Two qubits, and two modes with anisotropic and longitudinal coupling

With Pauli matrices X, Y, Z and untruncated oscillators a and b, in units of a's quantum,
H = 0.25(Z₁ + Z₂) + a†a + 1.5b†b + [(0.3X₂ + 0.15iY₂)a† + h.c.] + 0.3(Z₁ − Z₂)(b + b†).
Bound the ground energy E from below, by sums of squares and by constraints on the ground state's moments.

Bounds are rounded outwards (lower ones down, upper ones up). Gaps and percentages come from the printed numbers, unless stated otherwise.

H is real and commutes with Z₁ and Z₂(−1)^(a†a). A Ritz state with up to 6 quanta gives E ≤ −0.63624368, which is S ≈ 0.136 below the uncoupled level at −0.500. Dropping the squares A†A with A = 0.3X₂ + 0.15iY₂ + a and 1.5A†A with A = 0.2(Z₁ − Z₂) + b leaves −0.2325 + 0.25Z₁ + 0.34Z₂ + 0.12Z₁Z₂, so E ≥ −0.7025, a gap of 0.49 S.

Any other squares A†A may be dropped too, if what remains acts on the qubits alone. Letting A combine a, a†, b, b† and qubit operators of the same symmetry gives −0.6535, closing 74% of that gap. Further terms in A, the best pair first, with the runners-up in brackets:
iY₂b and iY₂b†: −0.6443, 88% closed (in their place, the pair with iZ₁Y₂b would reach about −0.6443 and that with iY₂a −0.6443).
Z₂a and Z₂a†: −0.63680, 99% closed (in their place, the pair with Z₁Z₂a would reach about −0.63680 and that with X₂b −0.64303).
X₂b and X₂b†: −0.63644, 99.7% closed (in their place, the pair with Z₁X₂b would reach about −0.63644 and that with Z₁a −0.63680).

Pruned and rounded, such a certificate is H = R + Σ Qᵢⱼvᵢ†vⱼ, with Q positive semidefinite and given by its lower triangle:
v = (X₂, iY₂, Z₁X₂, a, a†, Z₂a, Z₂a†, X₂b, X₂b†, iY₂b),
Q = [0.064; −0.075, 0.278; 0.038, 0.06, 0.099; −0.053, 0.19, 0.007, 0.419; 0.015, −0.051, −0.007, −0.048, 0.011; −0.105, 0.286, 0.009, 0.01, −0.048, 0.559; −0.014, 0.052, 0.009, 0.048, −0.01, 0.048, 0.011; 0.067, 0.215, 0.299, 0.007, −0.023, 0.004, 0.031, 1.202; −0.011, 0.033, 0.001, 0.029, −0.007, 0.039, 0.007, 0, 0.006; 0.052, −0.056, 0, 0.003, 0.008, 0, −0.006, 0, 0, 0.292].
Expanding reproduces H's terms with oscillators, for example:
X₂a: −0.053 + 0.015 + 0.286 + 0.052 = 0.3
iY₂a: 0.105 − 0.014 − 0.19 − 0.051 = −0.15
Z₁b: 0.299 + 0.001 = 0.3
Z₂b: −0.052 − 0.215 − 0.033 = −0.3
a†a: 0.419 + 0.011 + 0.559 + 0.011 = 1
b†b: 1.202 + 0.006 + 0.292 = 1.5
b: 0.067 − 0.011 − 0.056 = 0
Z₁X₂a: 0.007 − 0.007 = 0
iZ₁Y₂a: −0.009 + 0.009 = 0
a²: −0.048 + 0.048 = 0
What remains is R = −0.469 + 0.174Z₁ + 0.12Z₂ + 0.12Z₁Z₂, whose lowest eigenvalue gives E ≥ −0.643. This short version closes 90% of the first gap.

Allowing every A that is linear in the oscillators is the same as minimizing ⟨H⟩ over moments of degree 2 with all ⟨A†A⟩ ≥ 0, and gives −0.63644. An eigenstate also has ⟨[H, O]⟩ = 0, which that optimum violates. Of the most violated cases, these four gain most, with shares from unrounded bounds:
[H, Z₂b] = 0.3 − 0.3Z₁Z₂ − 1.5Z₂b + 0.3(X₂ab − X₂a†b) − 0.6i(Y₂ab + Y₂a†b) has the mean −0.0024. Imposed alone, it closes 1.4% of what is left.
[H, Z₁Z₂b] = 0.3(Z₁ − Z₂) − 1.5Z₁Z₂b + 0.3(Z₁X₂ab − Z₁X₂a†b) − 0.6i(Z₁Y₂ab + Z₁Y₂a†b) has the mean 0.0024. Imposed alone, it closes 1.4% of what is left.
[H, X₂a] = −0.3 + 0.15Z₂ − X₂a + 0.5iY₂a − 0.3(Z₂a² − Z₂a†a) − 0.6i(Y₂ab + Y₂b†a) has the mean 0.0011. Imposed alone, it closes under 1% of what is left.
[H, Z₁X₂a] = −0.3Z₁ + 0.15Z₁Z₂ − Z₁X₂a + 0.5iZ₁Y₂a − 0.3(Z₁Z₂a² − Z₁Z₂a†a) − 0.6i(Z₁Y₂ab + Z₁Y₂b†a) has the mean −0.0011. Imposed alone, it closes under 1% of what is left.
A ground state has ⟨O†[H, O]⟩ ≥ 0 as well, since O cannot lower its energy. The cases that limit the fourth moments are
O = a²: ⟨0.6X₂a†²a + 0.3iY₂a†²a + 2a†²a²⟩ ≤ 0.
O = ab: ⟨0.3(Z₁a†b†a − Z₂a†b†a + X₂a†b†b) + 0.15iY₂a†b†b + 2.5a†b†ab⟩ ≤ 0.
O = b²: ⟨0.6(Z₁b†²b − Z₂b†²b) + 3b†²b²⟩ ≤ 0.

In the table O runs over the products whose commutator fits the degree, and ⟨Oᵢ†[H, Oⱼ]⟩ is a positive matrix. A row keeps the bound from a subset of its constraints if that came out higher.
constraints | moments | lower bound | gap/S | time
degree 2: squares | 35 | −0.63644 | 0.0014 | 20 ms
and [H, O] | 35 | −0.63643 | 0.0014 | 20 ms
and O†[H, O] | 35 | −0.63643 | 0.0014 | 50 ms
degree 4: squares alone | 151 | −0.63644 | 0.0014 | 0.1 s
and O†[H, O] for O = a², ab, b² | 151 | −0.63624427 | 4.3e-6 | 0.1 s
and [H, O] | 151 | −0.63624404 | 2.6e-6 | 0.1 s
and O†[H, O] | 151 | −0.63624404* | 2.6e-6 | 0.2 s
*Proved, but the solver was too inaccurate to tell whether these constraints give more.
Squares of degree 4 alone gain nothing, as their quartic terms cannot cancel. The solver's residuals are bounded with the ground state's ‖aᵏψ‖ ≤ 0.45ᵏ and ‖bᵏψ‖ ≤ 0.4ᵏ, which follow from taking those powers for O. Maximizing ⟨H⟩ under the last row's constraints gives E ≤ −0.6362430 with no trial state.

With ⟨H⟩ held below the Ritz bound, the sixth row encloses these moments of the equal mixture of ground states:
moment | first row's optimum (uncertified) | proved
⟨Z₁⟩ | −1.000 | [−1.0000, −0.9999]
⟨Z₂⟩ | −0.824 | [−0.8251, −0.8250]
⟨X₂a⟩ | −0.291 | [−0.2905, −0.2904]
⟨iY₂a⟩ | 0.264 | [0.2642, 0.2643]
⟨Z₁b⟩ | −0.035 | [−0.0350, −0.0349]
⟨Z₂b⟩ | 0.004 | [0.0025, 0.0026]
⟨a²⟩ | 0.048 | [0.0475, 0.0476]
⟨a†a⟩ | 0.090 | [0.0895, 0.0896]
⟨b†b⟩ | 0.005 | [0.0043, 0.0044]